Relaxation rate of a birth–death process with pairwise autocatalysis

A count n = 0, 1, 2, … rises by one at rate b(n) = 16 + n + 0.1n(n − 1) (inflow + division + pairwise autocatalysis) and falls by one at rate d(n) = 0.2n(n − 1)(n − 2) + 0.1n(n + 3) (three-body loss + recombination with an excess partner). Bound the generator's gap Δ, with no cut-off on n.

Bounds are rounded outwards (lower ones down, upper ones up), and the constant B in Hardy's inequality is rounded up. Percentages come from the printed bounds.

For any observable f, the differences f(n+1) − f(n) decay under a tridiagonal matrix whose row n is −d(n), a(n) = b(n) + d(n+1), −b(n+1). Constants drop out, so its lowest level is Δ. A positive trial vector with successive ratios v(n) gives Chen's Barta-type bound Δ ≥ inf κ(n), κ = a(n) − d(n)/v(n−1) − b(n+1)v(n).
With v = 1, κ = 0.6n² − 0.6n − 0.6, and runs −0.6, −0.6, 0.6, 3, 6.6, 11.4, …. Its least value is at n = 0, and gives no bound.

From π(n+1)/π(n) = b(n)/d(n+1), the equilibrium π runs 0.000020, 0.00082, 0.014, 0.084, 0.218, 0.288, 0.225, 0.115, 0.041, 0.011, 0.0022, …, with median 5. Hardy's inequality gives Δ ≥ 1/(4B), where B is the largest product of a tail's probability and the resistance Σ1/(πb) between it and the median. From the unrounded π, the largest on each side are 0.0991 × 0.822 for n ≤ 3 and 0.395 × 0.151 for n ≥ 6. So Δ ≥ 1/(4 × 0.0815) ≥ 3.06.

To force κ ≥ x, take p(n) = b(n+1)v(n) from the pivots p(n) = a(n) − x − b(n)d(n)/p(n−1):
n | b | d | a | p at x = 9.4, rounded down | at 9.5, up
0 | 16 | 0 | 16.4 | 7 | 6.9
1 | 17 | 0.4 | 18 | 7.628 | 7.515
2 | 18.2 | 1 | 21.2 | 9.414 | 9.279
3 | 19.6 | 3 | 27.2 | 11.55 | 11.37
4 | 21.2 | 7.6 | 37.2 | 13.85 | 13.53
5 | 23 | 16 | 52.4 | 16.42 | 15.71
6 | 25 | 29.4 | 74 | 19.83 | 17.72
7 | 27.2 | 49 | 103.2 | 26.58 | 18.49
8 | 29.6 | 76 | 141.2 | 47.16 | 10.04
9 | 32.2 | 111.6 | 189.2 | – | −178.2
As p(8) ≥ b(9), continue with v = 1. Then κ(9 + j) − 9.4 ≥ 0.6j² + 10.2j + 33.2 ≥ 0, so Δ ≥ 9.4. The pivot −178.2 shows that a finite block has a level at or below 9.5, so Δ ≤ 9.5.

The same two tests, with x optimized:
pivots kept | tail v | Δ ≥ | Δ ≤ | width over the best upper bound | seconds
2 | 1 | none | 14.5 | – | 0.05
4 | 1 | 2.61 | 12.5 | 104% | 0.05
6 | 1 | 7.58 | 10.6 | 32% | 0.04
7 | 1 | 8.92 | 9.94 | 11% | 0.04
9 | 1 | 9.453 | 9.510 | 0.60% | 0.05
11 | 1 | 9.47296 | 9.47429 | 0.014% | 0.05
13 | 1 | 9.47332 | 9.47334 | <0.001% | 0.05

So 9.47332 ≤ Δ ≤ 9.47334, a width of under 0.001% of the upper bound. Hardy reaches 32% of that bound. The test function n has ⟨b⟩/Var n ≈ 23.59/1.954, about 1.27 times that bound (uncertified).